Density-matrix bounds for boryldiazene (H₂BNNH) as the orbital space grows

The model geometry is Cs, with these bond lengths in Å: N1–N2 1.20; B–N2 1.35; N1–H1 1.02; B–H2, B–H3 1.20. Angles: N1–N2–B 180°, H2–B–N2 117°, H1–N1–N2 115°. Dihedral: H2–B–N1–H1 93°. H(M) is the Coulomb Hamiltonian of 10 electrons in the 5 highest filled orbitals of restricted Hartree–Fock/cc-pVDZ and the first M − 5 of their MP2 natural virtual orbitals, with 6 inner orbitals (6 a′) kept full. This finite model is defined by its integrals in double precision, and its lower bounds say nothing about the continuum.

Orbitals (Cs labels; main atomic weights; outer means beyond the valence shells):
1 (a′): π(N1–N2); N1 2p 43%, N2 2p 34%
2 (a″): π(N1–N2, B–N2); N2 2p 40%, N1 2p 28%, B 2p 20%
3 (a′): σ(B–H); H2/H3 1s 41%, B 2p 24%, B 2s 18%
4 (a″): σ(B–H); H2/H3 1s 37%, B 2p 30%, N1 2p 23%
5 (a′): mixed; N2 2p 39%, N1 2p 29%, B 2p 19%
6 (a″): π*(N1–N2); N 2p 96%
7 (a′): π*(B–N2); B 2p 65%, N2 2p 20%
8 (a′): σ*(B–H); H2/H3 1s 35%, B 2p 28%, non-valence 14%
9 (a″): σ*(B–H); H2/H3 1s 43%, B 2p 43%, non-valence 12%
10 (a′): outer
11 (a′): partly outer

E(M) is its lowest singlet eigenvalue, in millihartree (mEh) from the Hartree–Fock determinant Φ, at −135.2780 hartree. How tight are the lower bounds at M = 6, 7, 8, 10 and 11, and does a bound for one space hold in the next?

Energy bounds are rounded outwards (lower ones down, upper ones up), and the tabulated MP2, CCSD and CCSD(T) energies towards E. The gaps and percentages that follow come from the printed numbers, and are rounded up where marked ≤.

⟨H⟩ is linear in the one- and two-electron density matrices (the moments), so its minimum under conditions that every state obeys is a lower bound, here certified in interval arithmetic. The minimizing moments are called the optimum. With annihilators a, occupations n = a†a and their total N, ⟨B†B⟩ ≥ 0 for any linear combination B of monomials aa (D), a†a† (Q) or a†a (G). For aaa (T1) or a†aa (T2), the three-electron terms cancel in ⟨B†B + BB†⟩ ≥ 0. The moments are spin-invariant, and obey the sum rules ⟨X(N − 10)⟩ = ⟨XS_z⟩ = 0 for X = 1 or a†a.

The MP2 occupations of orbitals 6 to 11 are 0.043, 0.026, 0.011, 0.0095, 0.0095, 0.0072. Full CI gives the trial states Ψ, which are numerically exact.
M | determinants | totally symmetric singlet functions | distinct moments | E ≤
6 | C(6,5)² = 36 | 12 | 201 | −36.3984
7 | C(7,5)² = 441 | 104 | 353 | −59.8467
8 | C(8,5)² = 3,136 | 606 | 583 | −69.092
10 | C(10,5)² = 63,504 | 9,772 | 1,358 | −99.43
11 | C(11,5)² = 213,444 | 30,632 | 1,969 | −108.07

Lower bounds, each with its gap over the correlation energy −E(M) and its seconds (– was not run):
M | DQ | DQG | DQG+T1 | DQG+T1+T2
6 | −36.3985 (≤ 0.00028%, 0.05) | −36.3985 (≤ 0.00028%, 0.07) | −36.3985 (≤ 0.00028%, 0.1) | −36.3985 (≤ 0.00028%, 0.6)
7 | −139.6 (133%, 0.09) | −61.92 (3.5%, 0.2) | −61.129 (2.1%, 0.4) | −59.9499 (0.17%, 2.2)
8 | −251.8 (264%, 0.2) | −76.53 (11%, 0.4) | −73.28 (6.1%, 0.9) | −69.388 (0.43%, 7.3)
10 | −1315 (1223%, 1.9) | −117.24 (18%, 2.5) | −107.09 (7.7%, 4.9) | –
11 | −1540 (1325%, 5.2) | −130.9 (21%, 6.3) | −119.26 (10%, 15) | –
At M = 6 there are only two holes, for which Q is exact.

At M = 7 (moments are uncertified), the DQG optimum violates T1, for example on orbitals 1 [π(N1–N2)], 5 [mixed] and 7 [π*(B–N2)]. Take B₁ = a₅↓a₅↑a₁↑, B₂ = a₅↑a₁↓a₁↑ and B₃ = a₇↓a₇↑a₁↑ (braces are anticommutators).
rounded mean of | Ψ | DQG
{B₁†, B₁} = n₁↑n₅↑n₅↓ + (1−n₁↑)(1−n₅↑)(1−n₅↓) = 1 − n₁↑ − n₅↑ − n₅↓ + n₁↑n₅↑ + n₁↑n₅↓ + n₅↑n₅↓ | 0.98005 | 0.98045
{B₂†, B₂} = n₁↑n₁↓n₅↑ + (1−n₁↑)(1−n₁↓)(1−n₅↑) | 0.97940 | 0.97950
{B₃†, B₃} = n₁↑n₇↑n₇↓ + (1−n₁↑)(1−n₇↑)(1−n₇↓) | 0.01023 | 0.00953
{B₁†, B₂} = −[n₁↑n₅↑ − (1−n₁↑)(1−n₅↑)]a†₅↓a₁↓ = (1 − n₁↑ − n₅↑)a†₅↓a₁↓ | −0.00022 | −0.00010
{B₁†, B₃} = [n₁↑ + (1−n₁↑)]a†₅↑a†₅↓a₇↓a₇↑ = a†₅↑a†₅↓a₇↓a₇↑ | −0.08771 | −0.09283
{B₂†, B₃} = [n₁↑ + (1−n₁↑)]a†₁↓a†₅↑a₇↓a₇↑ = a†₁↓a†₅↑a₇↓a₇↑ | −0.03518 | −0.03328
For B = 2B₁ + B₂ + 22B₃, the last column gives ⟨B†B + BB†⟩ = 4×0.98045 + 0.97950 + 484×0.00953 − 4×0.00010 − 88×0.09283 − 44×0.03328 = −0.11994, against 0.58364 in Ψ. Alone, this 3×3 block gains next to nothing.

At M = 7, the DQG optimum violates T2, for example on orbitals 1 [π(N1–N2)], 5 [mixed] and 7 [π*(B–N2)]. Take B₁ = a†₇↓a₅↑a₁↑ and B₂ = a†₅↓a₇↑a₅↑.
rounded mean of | Ψ | DQG
{B₁†, B₁} = n₁↑n₅↑(1−n₇↓) + (1−n₁↑)(1−n₅↑)n₇↓ = n₇↓ + n₁↑n₅↑ − n₁↑n₇↓ − n₅↑n₇↓ | 0.9769 | 0.9771
{B₂†, B₂} = n₅↑(1−n₅↓)n₇↑ + (1−n₅↑)n₅↓(1−n₇↑) | 0.0016 | 0.0005
{B₁†, B₂} = [n₅↑ + (1−n₅↑)]a†₁↑a†₅↓a₇↓a₇↑ = a†₁↑a†₅↓a₇↓a₇↑ | 0.0352 | 0.0333
In the last column the cross term's size exceeds the Cauchy–Schwarz limit √(0.9771×0.0005) = 0.0221. For B = B₁ − 21B₂, ⟨B†B + BB†⟩ = 0.9771 + 441×0.0005 − 42×0.0333 = −0.2010, against 0.2041 in Ψ. Alone, this 2×2 block gives E ≥ −61.90, closing 1.0% of the gap.

At M = 8, the DQG optimum violates T1, for example on orbitals 1 [π(N1–N2)], 3 [σ(B–H)], 5 [mixed], 7 [π*(B–N2)] and 8 [σ*(B–H)]. Take B₁ = a₈↑a₃↑a₁↑ and B₂ = a₇↑a₅↑a₁↑.
rounded mean of | Ψ | DQG
{B₁†, B₁} = n₁↑n₃↑n₈↑ + (1−n₁↑)(1−n₃↑)(1−n₈↑) = 1 − n₁↑ − n₃↑ − n₈↑ + n₁↑n₃↑ + n₁↑n₈↑ + n₃↑n₈↑ | 0.0017 | 0.0008
{B₂†, B₂} = n₁↑n₅↑n₇↑ + (1−n₁↑)(1−n₅↑)(1−n₇↑) | 0.0011 | 0.0002
{B₁†, B₂} = [n₁↑ + (1−n₁↑)]a†₃↑a†₈↑a₇↑a₅↑ = a†₃↑a†₈↑a₇↑a₅↑ | 0.0006 | 0.0013
In the last column the cross term's size exceeds the Cauchy–Schwarz limit √(0.0008×0.0002) = 0.0004. For B = B₁ − B₂, ⟨B†B + BB†⟩ = 0.0008 + 0.0002 − 2×0.0013 = −0.0016, against 0.0016 in Ψ. Alone, this 2×2 block gives E ≥ −76.43, closing 1.3% of the gap.

At M = 8, the DQG optimum violates T2, for example on orbitals 2 [π(N1–N2, B–N2)], 5 [mixed], 6 [π*(N1–N2)] and 8 [σ*(B–H)]. Take B₁ = a†₅↓a₈↑a₂↓ and B₂ = a†₈↓a₈↑a₆↓.
rounded mean of | Ψ | DQG
{B₁†, B₁} = n₂↓(1−n₅↓)n₈↑ + (1−n₂↓)n₅↓(1−n₈↑) = n₅↓ − n₂↓n₅↓ + n₂↓n₈↑ − n₅↓n₈↑ | 0.0237 | 0.0244
{B₂†, B₂} = n₆↓n₈↑(1−n₈↓) + (1−n₆↓)(1−n₈↑)n₈↓ | 0.0015 | −0.0001
{B₁†, B₂} = [n₈↑ + (1−n₈↑)]a†₂↓a†₈↓a₆↓a₅↓ = a†₂↓a†₈↓a₆↓a₅↓ | 0.0024 | 0.0038
The last column's −0.0001 for B₂ is already impossible, and the cross term makes it worse. For B = B₁ − 4B₂, ⟨B†B + BB†⟩ = 0.0244 − 16×0.0001 − 8×0.0038 = −0.0076, against 0.0285 in Ψ. Alone, this 2×2 block gives E ≥ −76.48, closing 0.7% of the gap.

The best bounds enclose the fall in E at each step. The last two columns name the first trial state that lies below the smaller space's lower bound.
step | at least | at most | undercuts DQG | undercuts DQ
6 → 7 | −36.3985 − (−59.8467) = 23.4482 | −36.3984 − (−59.9499) = 23.5515 | M = 7 | M = 7
7 → 8 | −59.9499 − (−69.092) = 9.1421 | −59.8467 − (−69.388) = 9.5413 | M = 8 | none here
8 → 10 | −69.388 − (−99.43) = 30.042 | −69.092 − (−107.09) = 37.998 | M = 10 | none here
10 → 11 | −107.09 − (−108.07) = 0.98 | −99.43 − (−119.26) = 19.83 | none here | none here
So a bound does not carry over: the best one for M = 6, 7, 8 or 10 is provably false in the next space.

Floating-point approximations, and the side of E(M) on which the bounds put them:
M | MP2 | CCSD | CCSD(T)
6 | −20.5 above | −36.3985 undecided | −36.3985 undecided
7 | −39.8 above | −59.17 above | −59.653 above
8 | −47.7 above | −68.25 above | −68.86 above
10 | −73.8 above | −98.18 above | −99.01 above
11 | −82.4 above | −106.58 above | −107.60 above
With all 46 virtual orbitals, MP2 gives −197.1.